Three different atoms in a one-dimensional trap

Atoms A, B and C of masses 1, 1 and 2 move on a continuous line, each in a harmonic trap with ħ = ω = 1. Pairs repel by gδ(x − x′), with g(AB) = 10, g(AC) = 1 and g(BC) = 10. E is the lowest level of even parity of the internal motion, without the centre of mass's ½.

Bounds are rounded outwards (lower ones down, upper ones up). Gaps come from the printed numbers.

In mass-scaled coordinates this is a plane oscillator, where a pair of reduced mass μ makes a δ line of strength γ = g√μ: 10√(1/2) = 7.0711 for AB, 1√(2/3) = 0.81650 for AC and 10√(2/3) = 8.1650 for BC. Each ordering fills a wedge of angle φ, with cos²φ = (1/2) × (2/3)/1² = 1/3 (54.736°) for BAC, cos²φ = (1/2) × (2/3)/1² = 1/3 (54.736°) for ABC and cos²φ = (2/3) × (2/3)/2² = 1/9 (70.529°) for ACB. Free levels are 1, 3, 3, 3, 5, 5, 5, 5, …, and hard cores on all three pairs give 1 + 180°/70.529° in ACB, so 1 ≤ E ≤ 3.553.

In the free state with (0, 0) quanta along and across AB, √π V = 7.0711 + 0.81650 + 8.1650 ≈ 16.053, so first order estimates 1 + 16.053/√π = 10.057, beyond even the hard-core value.

Weinstein weakens each line by letting it act on only n Hermite modes. With G their free resolvent, each negative eigenvalue of 1/γ + G(ε) is a level lifted above ε. Take ε = 2.32 and the mode exp(−x²/2), which leaves 1.82 for the motion across. On one line G = Γ(−0.66)/2Γ(−0.16) = 0.2835. Between lines √π G = Σⱼ C(2j, j) 4⁻ʲ cos²ʲφ/(2j + 1 − ε):
AB and AC: −1/1.32 + (1/6)/0.68 + (1/24)/2.68 + (5/432)/4.68 + (35/10368)/6.68 + …, so the whole series gives G = −0.2786
AB and BC: −1/1.32 + (1/6)/0.68 + (1/24)/2.68 + (5/432)/4.68 + (35/10368)/6.68 + …, so G = −0.2786
AC and BC: −1/1.32 + (1/18)/0.68 + (1/216)/2.68 + (5/11664)/4.68 + 4.17×10⁻⁵/6.68 + …, so G = −0.3803.
On AB, AC and BC, 1/γ + G = [[0.1414 + 0.2835, −0.2786, −0.2786], [−0.2786, 1.2247 + 0.2835, −0.3803], [−0.2786, −0.3803, 0.1225 + 0.2835]], with eigenvalues −0.0078, 0.691 and 1.66. Of one free level under 2.32, none can stay, so E ≥ 2.32. At 2.37, [[0.476, −0.252, −0.252], [−0.252, 1.559, −0.361], [−0.252, −0.361, 0.457]] lifts zero of one, too few.

Rayleigh–Ritz with polynomials in each wedge's polar coordinates gives upper bounds. Gaps are relative to the shift from 1, about 1.74.
n | trial functions | lower | upper | gap | time
1 | 7 | 2.32 | 2.90 | 33% | 0.11 s
2 | 19 | 2.711 | 2.743 | 1.8% | 0.11 s
4 | 61 | 2.7359 | 2.7406 | 0.27% | 0.14 s
8 | 127 | 2.7393 | 2.7405 | 0.069% | 0.19 s
16 | 271 | 2.74014 | 2.74046 | 0.018% | 0.36 s
32 | 433 | 2.740359 | 2.740457 | 0.0056% | 0.85 s
So 2.740359 ≤ E ≤ 2.740457. Eight modes give 2.162 without AB (whose trial ⟨V⟩ is 0.053), 2.329 without AC (whose trial ⟨V⟩ is 0.300) and 2.072 without BC (whose trial ⟨V⟩ is 0.067).

The same methods enclose the other low levels of this symmetry.
level | free | bounds (lower at n = 8) | all cores hard
second | 3 | [3.808311, 3.808333] | 1 + 180°/54.736° ≈ 4.289 in BAC
third | 3 | [4.028044, 4.028063] | 1 + 180°/54.736° ≈ 4.289 in ABC
fourth | 3 | [4.6619, 4.6656] | 3 + 180°/70.529° ≈ 5.552 in ACB
fifth | 5 | [5.416184, 5.416195] | 1 + 360°/70.529° ≈ 6.104 in ACB
sixth | 5 | [5.780161, 5.780227] | 3 + 180°/54.736° ≈ 6.289 in BAC

Scaling all couplings:
g(AB), g(AC), g(BC) | lower at n = 16 | upper
1, 0.1, 1 | 1.661118 | 1.661193
5, 0.5, 5 | 2.44637 | 2.44672
20, 2, 20 | 3.02687 | 3.02709
100, 10, 100 | 3.440302 | 3.440344